The Neumann gap of an octomino

· · · A
B C D E
F G H ·

With ∂ψ/∂n = 0 on the boundary of these 8 unit squares, the continuum −∇² has λ₁ = 0. Bound λ₂. Where is its eigenfunction steepest?

Bounds are rounded outwards (lower ones down, upper ones up). Widths come from the printed bounds.

Let m be the mean of ψ on a square. Over adjacent pairs, Σ(m − m′)² ≤ ∫|∇ψ|², and the variance within the squares is at most ∫|∇ψ|²/π². Adding the variances between and within them gives 1/λ₂ ≤ 1/a + 1/π², where a is the gap of the squares' graph Laplacian.

Dropping FG and GH leaves a tree. Join every pair of squares by its path. By Cauchy–Schwarz, 8/a is at most the largest total length of the paths through one link.

link | smaller side | sizes | each side's summed distances to it | total length
CD | BCFG | 4, 4 | 4, 4 | 4×4 + 4×4 + 4×4 = 48
BC | BF | 2, 6 | 1, 9 | 2×6 + 6×1 + 2×9 = 36
DE | AE | 2, 6 | 1, 9 | 2×6 + 6×1 + 2×9 = 36
AE | A | 1, 7 | 0, 15 | 7 + 15 = 22
BF | F | 1, 7 | 0, 15 | 7 + 15 = 22
CG | G | 1, 7 | 0, 11 | 7 + 11 = 18
DH | H | 1, 7 | 0, 11 | 7 + 11 = 18

So a ≥ 1/6 and λ₂ ≥ 0.163. The full Laplacian has the diagonal (1, 2, 3, 3, 2, 2, 3, 2). With 0.345 taken off it, the pivots are 0.655, 1.66, 2.05, 2.17, −0.333, 0.888, 0.396, 0.055. Only E's is negative, so a > 0.345 and λ₂ ≥ 0.333. From above, try a bilinear ψ with these corner values:

  ·   ·   ·  21  20
−13 −10  −1  14  18
−13 −10  −2   7  16
−13 −10  −3   0   ·

Summed from A to H, ∫|∇ψ|² = (160 + 54 + 436 + 996 + 400 + 54 + 340 + 348)/6 = 1394/3, ∫ψ² = (12064 + 4788 + 1408 + 1218 + 7000 + 4788 + 1576 + 174)/36 = 8254/9 and ∫ψ = 2. Without its mean, ψ gives λ₂ ≤ 0.507. On triangles of diameter h, Crouzeix–Raviart elements with Liu's correction, and conforming linear ones, give these lower and upper bounds:

h | edges | lower | upper | width/upper | time
1 | 55 | 0.394 | 0.509 | 23% | 5 ms
1/2 | 206 | 0.424 | 0.469 | 9.6% | 10 ms
1/4 | 796 | 0.436 | 0.454 | 4.0% | 20 ms
1/8 | 3128 | 0.4416 | 0.4481 | 1.5% | 0.1 s (also bounding λ₃ to λ₆)

As the last mesh also gives λ₃ ≥ 1.46, the level is simple. An accurate trial state spends these percentages of its kinetic energy in each square, uncertified:

 ·  ·  ·  8
 2 14 35 20
 2  9 10  ·

C, D and E take 69% of it, on 38% of the area.